Chiral XY chain in the potential 0.6(1 − cos x)

An infinite classical chain has planar spins at angles xᵢ, and H = Σ [W(xᵢ₊₁ − xᵢ) + V(xᵢ)], with W(d) = 1 − cos(d − a) and V(x) = 0.6(1 − cos x). Bound the least energy per site, E₀, over all configurations and mean twists, for a = 50°, 60°, 90°, 115°, 135° and 155°.

Bounds are rounded outwards (lower ones down, upper ones up). Gaps come from the printed bounds.

Give the link from x to y the energy W(y − x) + (V(x) + V(y))/2 + u(y) − u(x). For any bounded u the last two terms telescope, so the cheapest link bounds E₀ from below. The symmetry (x, y) → (−y, −x) allows an odd u, so take u = Σ bₘ sin mx, with m = 1 to n. A linear program chooses the bₘ, and interval arithmetic on a refined grid, with a bound on the curvature between its points, proves each minimum. By periodicity only |y − x − a| ≤ π matters.

For a = 50°, the trial state, from a search of periodic ones, has every x = 0°. It gives E₀ ≤ 0.35722, while states with mean steps of 51.4° and 60° lie 36% and 47% higher (such comparisons use unrounded energies, and omit rivals with periods over 7 sites, which can lie closer or slightly lower). With u = 0 a cheapest link runs from about −22° to 22°, and changes sin x by 0.75, which a chain cannot do on average. Percentages are relative to the upper bound.

n | bₘ | lower bound | gap
0 | – | 0.0491 | 86%
1 | 0.643 | 0.34799 | 2.6%
2 | 0.69, 0.04 | 0.35720 | 0.0056%

For a = 60°, the trial state takes x = 0°, 9.5°, 27.3°, 63.9°, 132°, 228°, 296.1°, 332.7°, 350.5° and repeats 360° further on, a mean step of 40°. It gives E₀ ≤ 0.49409, while states with mean steps of 51.4° and 0° lie 0.95% and 1.2% higher. With u = 0 a cheapest link runs from about −26° to 26°, and changes sin x by 0.88.

n | bₘ | lower bound | gap
0 | – | 0.0704 | 86%
1 | 0.52 | 0.4194 | 15%
2 | 0.552, 0.062 | 0.4738 | 4.1%
3 | 0.5511, 0.0646, 0.0142 | 0.48499 | 1.8%
5 | not listed | 0.49150 | 0.52%
8 | not listed | 0.49347 | 0.13%

For a = 90°, the trial state takes x = −33.8°, 33.8°, 121.1°, 238.9° and repeats 360° further on, a mean step of 90°. It gives E₀ ≤ 0.55394, while states with mean steps of 72° and 102.9° lie 5.0% and 5.9% higher. With u = 0 a cheapest link runs from about −40° to 40°, and changes sin x by 1.3. A step is skipped if the linear program's unrounded optimum gains under 0.1% on the step before.

n | bₘ | lower bound | gap
0 | – | 0.155 | 72%
1 | 0.3 | 0.5099 | 8.0%
2 | 0.3000, 0.0236 | 0.55274 | 0.22%
3 | – | gains under 0.1% | –
5 | – | gains under 0.1% | –
8 | not listed | 0.55354 | 0.072%

For a = 115°, the trial state has 19 relaxed values of x (not listed) and repeats 2160° further on, a mean step of 113.7°. It gives E₀ ≤ 0.56774, while states with mean steps of 120° and 102.9° lie 0.43% and 3.0% higher. With u = 0 a cheapest link runs from about −51° to 51°, and changes sin x by 1.6.

n | bₘ | lower bound | gap
0 | – | 0.248 | 56%
1 | 0.191 | 0.5365 | 5.5%
2 | 0.1886, 0.0173 | 0.56535 | 0.42%
3 | – | gains under 0.1% | –
5 | not listed | 0.56741 | 0.058%

For a = 135°, the trial state takes x = −18.9°, 102.3°, 257.7°, 378.9°, 511.4°, 660.4°, 779.6°, 928.6° and repeats 1080° further on, a mean step of 135°. It gives E₀ ≤ 0.57328, while states with mean steps of 144° and 120° lie 2.3% and 4.7% higher. With u = 0 a cheapest link runs from about −60° to 60°, and changes sin x by 1.7.

n | bₘ | lower bound | gap
0 | – | 0.334 | 42%
1 | 0.124 | 0.5468 | 4.6%
2 | 0.121, 0.018 | 0.56907 | 0.73%
3 | 0.1225, 0.0175, 0.0042 | 0.57160 | 0.29%
5 | not listed | 0.57308 | 0.035%

For a = 155°, the trial state takes x = 0°, 146.7°, 312.4°, 452.5°, 627.5°, 767.6°, 933.3° and repeats 1080° further on, a mean step of 154.3°. It gives E₀ ≤ 0.57564, while states with mean steps of 144° and 180° lie 2.9% and 12% higher. With u = 0 a cheapest link runs from about −69° to 69°, and changes sin x by 1.9.

n | bₘ | lower bound | gap
0 | – | 0.428 | 26%
1 | 0.067 | 0.5518 | 4.1%
2 | 0.061, 0.023 | 0.56858 | 1.2%
3 | 0.0628, 0.0265, 0.0048 | 0.57506 | 0.10%

The lower bounds took 6 s.